When does the tail 1/r⁶ + 1/r⁹ outside a hard core first bind in the d wave? Pointwise and averaged bounds

Take H = −∇² − g v(r) (ħ = 1, mass ½) in the continuum in three dimensions, with v(r) = 1/r⁶ + 1/r⁹ outside a hard core at r = 1, where the wavefunction vanishes. Bound states with ℓ = 2 appear at g = g₁, g₂, …. Write the radial function at zero energy as f/r³, and bound g₁ by iterating from f₀ = 1. Compare the start 1 − 1/r⁴, and the case of ℓ = 3.

Bounds are rounded outwards (lower ones down, upper ones up), and Temple's parameter ρ is rounded down. Errors and gaps come from the printed numbers.

Let h = Gf be the bounded solution of −h″ + 4h′/r = v f with h(1) = 0. G has a positive kernel and eigenvalues 1/gⱼ, so g₁ lies between the extremes of f/Gf for any positive f (Collatz–Wielandt). Put fₙ₊₁ = Gfₙ.

v f₀ = 1/r⁶ + 1/r⁹
f₁ = 5/126 − 1/(36r⁴) − 1/(84r⁷)
f₀/f₁ has its minimum 1/(5/126) = 126/5 = 25.2 at r = ∞, and diverges at r = 1. Indeed f₀ − (126/5)f₁ = z⁴(7 + 3z³)/10 ≥ 0, with z = 1/r.
v f₁ = 5/(126r⁶) + 5/(126r⁹) − 1/(36r¹⁰) − 5/(126r¹³) − 1/(84r¹⁶)
f₂ = 178991/172540368 − 5/(4536r⁴) − 5/(10584r⁷) + 1/(3744r⁸) + 5/(22176r¹¹) + 1/(22344r¹⁴)
f₁/f₂ has its minimum (5/126)/(178991/172540368) = 6846840/178991 ≈ 38.252 at r = ∞, and has its maximum, from the slopes, (7/36)/(1583/640224) = 124488/1583 ≈ 78.641 at r = 1. Indeed f₁ − (6846840/178991)f₂ = z⁴(1 − z)(72107 + 72107z + 72107z² + 103010z³ + 51805z⁴ + 51805z⁵ + 51805z⁶ + 8580z⁷ + 8580z⁸ + 8580z⁹)/5011748 ≥ 0, with z = 1/r. Then f₃ and f₄ are found in the same way, but not written out.

G is symmetric, so aᵢ₊ⱼ = ∫₁^∞ v fᵢ fⱼ dr/r⁴ depends only on i + j, and each aₖ/aₖ₊₁ is a Rayleigh quotient above g₁.
a₀ = 1/9 + 1/12 = 7/36 ≈ 0.1944444
a₁ = 5/1134 + 5/1512 − 1/468 − 5/2016 − 1/1596 = 1583/640224 ≈ 0.002472572, a₀/a₁ = 124488/1583 ≈ 78.64056
a₂ ≈ 0.000047449248, a₁/a₂ = 55705770/1069007 ≈ 52.10983
a₃ ≈ 9.7377157×10⁻⁷, a₂/a₃ ≈ 48.72729
a₄ ≈ 2.0318037×10⁻⁸, a₃/a₄ ≈ 47.92646

Temple's inequality needs a number ρ ≤ g₂. Here Tr G = ∫₁^∞ r v (1 − 1/r⁵) dr/5 = 5/126 ≈ 0.039683, so g₁ ≤ a₁/a₂ ≤ 52.11 gives g₂ ≥ 1/(5/126 − 1/52.11) ≥ 48.7. Likewise Tr G² = 6163/12324312 ≈ 0.00050007 gives g₂ ≥ 87.1. With ρ = 87.1, g₁ ≥ (ρaₖ₊₁ − aₖ)/(ρaₖ₊₂ − aₖ₊₁) if the numerator is positive, and k = 0 gives about 0.0209166/0.00166026. The row for fₙ gives the extremes of fₙ₋₁/fₙ, and then Temple's lower and Rayleigh's upper bound from the unrounded moments up to a₂ₙ, each pair with its relative gap.

iterate | least ratio | greatest | gap/g₁ | Temple | Rayleigh | gap/g₁
f₁ | 25.2 | none | open | 12.5 | 52.2 | 83%
f₂ | 38.2 | 78.7 | 85% | 46.94 | 47.93 | 2.1%
f₃ | 44.0 | 52.2 | 17% | 47.560 | 47.639 | 0.17%
f₄ | 46.3 | 48.8 | 5.3% | 47.6059 | 47.6132 | 0.015%

A validated node count gives 47.61049 < g₁ < 47.61050, and g₂ ≈ 154.2. Measured from the middle of that interval, the last step divided the least ratio's error by 2.8 and Rayleigh's by 11. Knowing g₂ ≥ 154 would raise Temple's bound at f₂ to 47.564, and cut its error from 1.4% to 0.098%.

Starting instead from f₀ = 1 − 1/r⁴:
v f₀ = 1/r⁶ + 1/r⁹ − 1/r¹⁰ − 1/r¹³
f₁ = 3515/144144 − 1/(36r⁴) − 1/(84r⁷) + 1/(104r⁸) + 1/(176r¹¹)
f₀/f₁ has its minimum 1/(3515/144144) = 144144/3515 ≈ 41.008 at r = ∞, and has its maximum, from the slopes, 4/(103/1872) = 7488/103 ≈ 72.699 at r = 1. Indeed f₀ − (144144/3515)f₁ = 3z⁴(1 − z)(163 + 163z + 163z² + 735z³ + 273z⁴ + 273z⁵ + 273z⁶)/3515 ≥ 0, with z = 1/r. Then f₂ is found in the same way, but not written out.
a₀ = 1/9 + 1/12 − 2/13 − 1/8 + 1/17 + 1/20 = 1943/79560 ≈ 0.02442182
a₁ ≈ 0.00050575951, a₀/a₁ ≈ 48.28742
a₂ ≈ 0.000010580692, a₁/a₂ ≈ 47.80023
So a₁/a₂ gives g₁ ≤ 47.81, an error of 0.42% instead of 9.6%, and f₁/f₂ lies between 44.9 and 51.2, a gap of 13% instead of 85%.

For ℓ = 3, the radial function is f/r⁴, −h″ + 6h′/r = v f with h(1) = 0, and aᵢ₊ⱼ = ∫₁^∞ v fᵢ fⱼ dr/r⁶. From f₀ = 1:
v f₀ = 1/r⁶ + 1/r⁹
f₁ = 71/2156 − 1/(44r⁴) − 1/(98r⁷)
f₀/f₁ has its minimum 1/(71/2156) = 2156/71 ≈ 30.366 at r = ∞, and diverges at r = 1. Indeed f₀ − (2156/71)f₁ = z⁴(49 + 22z³)/71 ≥ 0, with z = 1/r.
v f₁ = 71/(2156r⁶) + 71/(2156r⁹) − 1/(44r¹⁰) − 71/(2156r¹³) − 1/(98r¹⁶)
f₂ = 290357/418350240 − 71/(94864r⁴) − 71/(211288r⁷) + 1/(5280r⁸) + 71/(426888r¹¹) + 1/(28812r¹⁴)
f₁/f₂ has its minimum (71/2156)/(290357/418350240) = 13776840/290357 ≈ 47.448 at r = ∞, and has its maximum, from the slopes, (25/154)/(11321/7470540) = 1212750/11321 ≈ 107.12 at r = 1.
a₀ = 1/11 + 1/14 = 25/154 ≈ 0.1623377
a₁ = 71/23716 + 71/30184 − 1/660 − 71/38808 − 1/2058 = 11321/7470540 ≈ 0.001515419, a₀/a₁ = 1212750/11321 ≈ 107.1239
a₂ ≈ 0.000021942255, a₁/a₂ = 463753444/6714839 ≈ 69.06397
a₃ ≈ 3.4328649×10⁻⁷, a₂/a₃ ≈ 63.91820
a₄ ≈ 5.4831756×10⁻⁹, a₃/a₄ ≈ 62.60724
Tr G² = 7939/26146890 ≈ 0.00030363 and g₁ ≤ a₁/a₂ ≤ 69.07 allow ρ = 103. Temple's quotient at f₂ is about 0.0000134163/(2.21481×10⁻⁷), so the moments give 60.5 ≤ g₁ ≤ 62.61, while f₁/f₂ lies between 47.4 and 107.2. These gaps are 3.4% and 96% of the node count's g₁ ≈ 62.02.